The transverse-field Ising model on a pentagonal prism with all its sides capped, at Γ = 1.5

With Pauli matrices on 15 sites, H = C − Γ Σ Xᵢ and C = Σ J ZᵢZⱼ over 35 bonds:
J = −1 on the path 1–2–…–5, the path 6–7–…–10, 1–5, 1–6, 1–11, 1–15, 2–7, 2–11, 2–12, 3–8, 3–12, 3–13, 4–9, 4–13, 4–14, 5–10, 5–14, 5–15, 6–10, 6–11, 6–15, 7–11, 7–12, 8–12, 8–13, 9–13, 9–14, 10–14, 10–15
Bound the lowest energy E₀.

Bounds are rounded outwards (lower ones down, upper ones up), and the values g(b) are rounded down before they are summed. Errors come from the printed bounds.

C is least, −35, in 2 configurations, such as all up. So −35 − 15×1.5 = −57.5 ≤ E₀ ≤ −35. Give each site half of its bonds' energy, of size at most ½Σ|J|. Xᵢ anticommutes with that, so E₀ ≥ −5×√(1.5² + 2²) − 10×√(1.5² + 2.5²) ≥ −41.655.

No off-diagonal element is positive, so E₀ ≥ min Hψ/ψ over configurations, for any ψ > 0 (Barta). Take ψ = r^(C/2) with r = 0.719. If flipping site i raises C by 2bᵢ, then Hψ/ψ = Σ g(bᵢ) with g(b) = −b/2 − 1.5×0.719ᵇ, which is at least −2.789 at b = 5, −2.401 at 4, −2.058 at 3, −1.776 at 2, −1.579 at 1, −1.5 at 0, −1.587 at −1, −1.902 at −2, −2.536 at −3, −3.613 at −4, −5.307 at −5. The worst configuration at 9 of the 21 values of C:
C | configurations | down spins of the worst | Hψ/ψ
−35 | 2 | {} | 10g(5) + 5g(4) ≥ −39.895
−27 | 10 | {11} | 6g(5) + 4g(4) + 4g(3) + g(−4) ≥ −38.183
−25 | 20 | {1} | 6g(5) + 3g(4) + 3g(3) + 2g(2) + g(−5) ≥ −38.97
−13 | 440 | {1,11,12} | 3g(5) + 2g(4) + 3g(3) + g(2) + 2g(1) + g(−1) + g(−2) + g(−3) + g(−4) ≥ −33.915
−7 | 1640 | {4,8,11} | g(5) + g(4) + 4g(3) + 2g(2) + 3g(1) + g(0) + g(−4) + 2g(−5) ≥ −37.438
−5 | 2664 | {2,5,6} | 2g(5) + g(4) + 2g(3) + 2g(2) + 2g(1) + 2g(0) + g(−1) + 3g(−5) ≥ −39.313
1 | 4440 | {5,9,11,12} | 2g(3) + 2g(2) + 6g(1) + g(0) + 2g(−4) + 2g(−5) ≥ −36.482
5 | 3882 | {2,4,6,8} | 2g(3) + 2g(2) + 2g(1) + 3g(0) + 2g(−1) + 4g(−5) ≥ −39.728
13 | 160 | {1,3,5,6,7,9} | 3g(0) + 6g(−1) + 2g(−2) + 2g(−3) + 2g(−5) ≥ −33.512
The other 12 values of C give at least −38.898, so Barta's bound is E₀ ≥ −39.895.

The eigenvector certifies −38.67767 ≤ E₀ ≤ −38.67766. It has mean X ≈ 0.33, and weight ≈ 0.66 on the 2 minima of C. Optimized Barta and Rayleigh bounds, with sizes counted after symmetry, and errors from that upper end relative to the 3.67766 that it gains below −35:
  log ψ ∝ C (1 parameter): −39.866 (32%) and −38.013 (18%)
  a weight per bond (3 parameters): −39.550 (24%) and −38.069 (17%)
  + ZᵢZⱼ at distance 2 (7 parameters): −39.074 (11%) and −38.534 (3.9%)
  + all ZᵢZⱼ (10 parameters): −38.990 (8.5%) and −38.572 (2.9%)
  + any function of each bᵢ (15 parameters, 0.1 s): −38.710 (0.88%) and −38.663 (0.40%)
Minimizing ⟨H⟩ subject only to ⟨O†O⟩ ≥ 0 needs no enumeration. It gives −39.084 (11%; 32 moments) with O spanned by 1 and single Paulis, −39.084 (11%; 87 moments) with bond ZZ too and −38.698 (0.55%; 690 moments, 2 s) with all bond strings.

The two simple lower bounds at other fields, each retuned:
Γ | anticommutation ≥ | r | Barta ≥ | E₀ ≤
0.25 | −35.21 | 0.49 | −35.15 | −35.10
1 | −38.11 | 0.655 | −37.13 | −36.62
3 | −57.08 | 0.8311 | −54.06 | −50.31
10 | −154.07 | 0.9485 | −152.24 | −150.96